Four neutrons in the 0f7/2 shell with a schematic force: bounds on the lowest I = 4 level

Four neutrons occupy one j = 7/2 orbit, a finite basis of 8 states. In MeV,
H = 2 n₀ + 2 n₂ + n₄,
where n_J counts the pairs of angular momentum J = 0, 2, …, 6. Bound E, the lowest of the two levels with total spin I = 4.

Bounds are rounded outwards (lower ones down, upper ones up). Gaps and percentages come from the printed numbers.

⟨H⟩ depends only on the mean n_J ≥ 0, so minimizing it under any conditions that every state obeys bounds E from below. There are 4·3/2 = 6 pairs, so E ≥ 6·0 = 0. Written as a sum over pairs, I² fixes X = 6 n₂ + 20 n₄ + 42 n₆ at I(I + 1) + 4·2·j(j + 1) = 20 + 126 = 146. These sum rules give 4.818, at n₄ = 53/11 and n₆ = 13/11.

The square of the rank-k multipole operator (k = 2, …, 7) can't be negative. Recoupled into pairs, it is G_k = 4 + 2 Σ R_k(J) n_J ≥ 0, with R_k(J) = −8{7/2 7/2 J; 7/2 7/2 k} (a 6j symbol). With v particles unpaired (the seniority), the quasi-spin Casimir gives n₀ = (4 − v)(6 − v)/16. The levels divide into 1 with v = 2 and 1 with v = 4, so n₀ ≤ 1/2.

Of these 7 inequalities the minimum violates one. Each step imposes the violated one that raises the bound most. Bounds come from the unrounded minima.
1. G₅ = 4 − (6006 n₀ − 3146 n₂ + 2678 n₄ + 742 n₆)/3003 is −0.589 there. Imposing G₅ ≥ 0 gives E ≥ 4.909, at n₂ ≈ 0.251, n₄ = 216/49 and n₆ ≈ 1.34.
Now all 7 hold. The linear program's multipliers give a certificate, in which no term after the first is negative in this sector. Using Σ n_J = 6,
H = 2165/441 + (17/99) n₀ + (13/84) G₅ − (485/9702) (X − 146) ≥ 2165/441.
Leaving out one group at a time, the linear program falls to 4.818 without the odd-rank G_k, and can spare seniority or the even-rank G_k.

Trial states in this sector bound E from above. One of greatest G₂, with n_J ≈ 0, 2.33, 1.00, 2.67, gives E ≤ 5.667. The best I = 4 vector in 5 determinants (20 ms), with n_J ≈ 0.50, 0.83, 2.50, 2.17, gives E ≤ 5.167. (The state of seniority 2 does as well, to three decimals.) The best vector's excess of 0.258 MeV over 4.909 comes from the certificate's terms (multiplier times value in the unrounded state), led by (13/84)·1.11 for G₅ (67%) and (17/99)·0.500 for n₀ (33%).

For O of the form a†a†a† (T1) or a†a†a (T2), the three-body terms of O†O + OO† ≥ 0 cancel, which leaves 16 matrix conditions on the n_J, of size ≤ 4. Step 1 violates six, above all T2 at rank 11/2. That one implies −16 n₀ + 35 n₂ − 9 n₄ + 6 n₆ ≥ 0, where step 1 has −23, and this cut alone gives 5.064. With all 16, a minimum (uncertified) has n_J ≈ 0.00, 0.82, 3.48, 1.70.
conditions | E ≥ | gap | time
sum rules | 4.818 | 17% | <1 ms
linear program | 4.909 | 13% | 2 ms
+ T1 | 5.116 | 2.6% | 20 ms
+ T2 | 5.116 | 2.6% | 30 ms
Gaps to the upper bound are shares of the 2 MeV spread of the pair energies. So 5.116 ≤ E ≤ 5.167 MeV, with the lower bound from the T1 row, whose own certificate isn't printed.

Adding ⟨H⟩ ≤ 5.17 and extremizing each n_J encloses its mean in the true lowest state.
J | linear program | + T1, T2
0 | 0.00 to 0.50 | 0.00 to 0.50
2 | 0.25 to 0.97 | 0.78 to 0.97
4 | 2.48 to 4.41 | 2.48 to 3.48
6 | 1.34 to 2.18 | 1.70 to 2.18
An average state has n₄ = 27/14, so the lowest one has at least 1.2 times as many J = 4 pairs.